A one-dimensional mixture of four Bose gases and one Fermi gas with contact repulsion

Spinless particles fill an infinite line, with ħ = 1, total density 1 and pair potentials λc δ(x − x′). We bound the ground-state energy per particle, E, at λ = 0.02, 0.2, 0.5 and 2.

Species | Density | Mass | c with A | c with B | c with C | c with D | c with E
A (boson) | 0.2 | 1 | 8 | 3 | 0 | 0 | 7
B (boson) | 0.2 | 1 | 3 | 4 | 1 | 3 | 1
C (boson) | 0.1 | 1 | 0 | 1 | 3 | 5 | 2
D (boson) | 0.2 | 1 | 0 | 3 | 5 | 3 | 1
E (fermion) | 0.3 | 1 | 7 | 1 | 2 | 1 | –

Bounds on E and e(γ) are rounded outwards (lower ones down, upper ones up). Gaps come from the printed numbers.

A Lieb–Liniger gas of density n, inverse mass μ and coupling g has the energy density μn³e(γ)/2, with γ = g/(μn). Here e rises from γ at weak coupling to π²/3, and is enclosed from its integral equation, at the unrounded γ. The lowest state of any symmetry is bosonic, so this is a lower bound for any set of species that share μ and g. Split H into such pieces, where the μ's of those that hold a species add to at most its 1/mass, and the g's of those that hold a pair to at most its λc. The pieces' energies add to a lower bound. Like fermions never meet, so their coupling counts as ∞.

λ | Piece | n | μ | g | γ | e(γ) ≥ | Energy
0.02 | ABE | 0.7 | 0.019 | 0.02 | 1.50 | 0.86379 | 0.00281
0.02 | BCD | 0.5 | 0.35 | 0.02 | 0.114 | 0.098734 | 0.00216
0.02 | CDE | 0.6 | 0.014 | 0.02 | 2.38 | 1.1753 | 0.00178
0.02 | AB | 0.4 | 0.63 | 0.04 | 0.159 | 0.13351 | 0.00269
0.02 | AE | 0.5 | 0.053 | 0.1 | 3.77 | 1.5366 | 0.00509
0.02 | CD | 0.3 | 0.634 | 0.02 | 0.105 | 0.091396 | 0.00078
0.02 | E | 0.3 | 0.914 | ∞ | ∞ | 3.2898 | 0.04059
So E ≥ 0.0559. Unused coupling: AE 0.02, BD 0.04, CD 0.04, CE 0.02.
0.2 | ABE | 0.7 | 0.15 | 0.2 | 1.90 | 1.016 | 0.0261
0.2 | BCD | 0.5 | 0.36 | 0.2 | 1.11 | 0.6923 | 0.0156
0.2 | CDE | 0.6 | 0.14 | 0.2 | 2.38 | 1.175 | 0.0178
0.2 | AB | 0.4 | 0.23 | 0.2 | 2.17 | 1.109 | 0.0082
0.2 | AE | 0.5 | 0.619 | 1.2 | 3.88 | 1.558 | 0.0603
0.2 | BD | 0.4 | 0.253 | 0.191 | 1.89 | 1.010 | 0.0082
0.2 | CD | 0.3 | 0.239 | 0.00873 | 0.122 | 0.1046 | 0.0003
0.2 | CE | 0.4 | 0.06 | 0.19127 | 7.97 | 2.143 | 0.0041
0.2 | B | 0.2 | 0.007 | 0.009 | 6.43 | 1.974 | 0.0001
0.2 | D | 0.2 | 0.008 | 0.00027 | 0.169 | 0.1411 | 5×10⁻⁶
0.2 | E | 0.3 | 0.031 | ∞ | ∞ | 3.289 | 0.0014
So E ≥ 0.142. Unused coupling: AB 0.2, BD 0.209, CD 0.59127, CE 0.00873.
0.5 | ABE | 0.7 | 0.19 | 0.5 | 3.76 | 1.533 | 0.0500
0.5 | BCD | 0.5 | 0.4 | 0.5 | 2.50 | 1.211 | 0.0303
0.5 | CDE | 0.6 | 0.19 | 0.5 | 4.39 | 1.660 | 0.0341
0.5 | AB | 0.4 | 0.22 | 0.58 | 6.59 | 1.994 | 0.0140
0.5 | AE | 0.5 | 0.59 | 2.92 | 9.90 | 2.303 | 0.0849
0.5 | BD | 0.4 | 0.19 | 0.36 | 4.74 | 1.724 | 0.0105
0.5 | CD | 0.3 | 0.212 | 0.138 | 2.17 | 1.107 | 0.0032
0.5 | CE | 0.4 | 0.022 | 0.28 | 31.8 | 2.913 | 0.0021
0.5 | C | 0.1 | 0.176 | 0.082 | 4.66 | 1.710 | 0.0002
0.5 | D | 0.2 | 0.008 | 0.002 | 1.25 | 0.7557 | 0.00002
0.5 | E | 0.3 | 0.008 | ∞ | ∞ | 3.289 | 0.0004
So E ≥ 0.229. Unused coupling: AB 0.42, AE 0.08, BB 0.06, BD 0.64, CD 1.362, CE 0.22.
2 | BCDE | 0.8 | 0.5 | 2 | 5.00 | 1.768 | 0.2263
2 | AB | 0.4 | 0.5 | 6 | 30.0 | 2.893 | 0.0463
2 | AE | 0.5 | 0.5 | 10 | 40.0 | 2.984 | 0.0933
2 | CD | 0.3 | 0.5 | 4 | 26.7 | 2.849 | 0.0192
So E ≥ 0.385. Unused coupling: AE 4, BD 4, CD 4, CE 2.

From above, a group of species shares one Lieb–Liniger wavefunction, with μ averaged over its particles and g over its pairs. Groups that overlap are independent, and add the mean field λc n n′ for each two of their species. Separate domains divide the line; n is then the density inside one, and its energy is weighted by its share.

λ | Group | Domain (share) | n | μ | g | γ | e(γ) ≤ | Energy
0.02 | A | 1 (1) | 0.2 | 1 | 0.16 | 0.800 | 0.5372 | 0.00215
0.02 | BCD | 1 (1) | 0.5 | 1 | 0.0632 | 0.126 | 0.1084 | 0.00678
0.02 | E | 1 (1) | 0.3 | 1 | ∞ | ∞ | 3.290 | 0.04442
Mean field adds 0.01440, so E ≤ 0.0678.
0.2 | A | 1 (0.3) | 2/3 | 1 | 1.6 | 2.40 | 1.182 | 0.0525
0.2 | D | 1 (0.3) | 2/3 | 1 | 0.6 | 0.900 | 0.5893 | 0.0262
0.2 | B | 2 (0.7) | 2/7 | 1 | 0.8 | 2.80 | 1.299 | 0.0106
0.2 | C | 2 (0.7) | 1/7 | 1 | 0.6 | 4.20 | 1.625 | 0.0017
0.2 | E | 2 (0.7) | 3/7 | 1 | ∞ | ∞ | 3.290 | 0.0906
Mean field adds 0.0400, so E ≤ 0.222.
0.5 | A | 1 (0.34) | 10/17 | 1 | 4 | 6.80 | 2.020 | 0.0699
0.5 | D | 1 (0.34) | 10/17 | 1 | 1.5 | 2.55 | 1.227 | 0.0425
0.5 | B | 2 (0.66) | 10/33 | 1 | 2 | 6.60 | 1.996 | 0.0183
0.5 | C | 2 (0.66) | 5/33 | 1 | 1.5 | 9.90 | 2.304 | 0.0026
0.5 | E | 2 (0.66) | 5/11 | 1 | ∞ | ∞ | 3.290 | 0.1020
Mean field adds 0.1061, so E ≤ 0.342.
2 | A | 1 (0.43) | 20/43 | 1 | 16 | 34.4 | 2.940 | 0.0636
2 | CD | 1 (0.43) | 30/43 | 1 | 70/9 | 11.1 | 2.387 | 0.1743
2 | B | 2 (0.57) | 20/57 | 1 | 8 | 22.8 | 2.785 | 0.0343
2 | E | 2 (0.57) | 10/19 | 1 | ∞ | ∞ | 3.290 | 0.1367
Mean field adds 0.2105, so E ≤ 0.620.

Method | λ = 0.02 | λ = 0.2 | λ = 0.5 | λ = 2
E ≥, pieces of one species (0.04 s per λ) | 0.0489 | 0.065 | 0.074 | 0.081
E ≥, pieces of up to two species (0.1 s) | 0.0540 | 0.124 | 0.188 | 0.265
E ≥, pieces of up to three species (0.2 s) | 0.0559 | 0.142 | 0.229 | 0.367
E ≥, pieces of up to four species (0.2 s) | 0.0559 | 0.142 | 0.229 | 0.385
E ≥, pieces of up to five species (0.2 s) | 0.0559 | 0.142 | 0.229 | 0.385
E ≤, all independent | 0.0682 | 0.258 | 0.555 | 2.002
E ≤, one group | 1.6450 | 1.645 | 1.645 | 1.645
E ≤, all apart | 0.1578 | 0.479 | 0.743 | 1.217
E ≤, best grouping | 0.0678 | 0.222 | 0.342 | 0.620
best gap/upper bound | 18% | 36% | 33% | 38%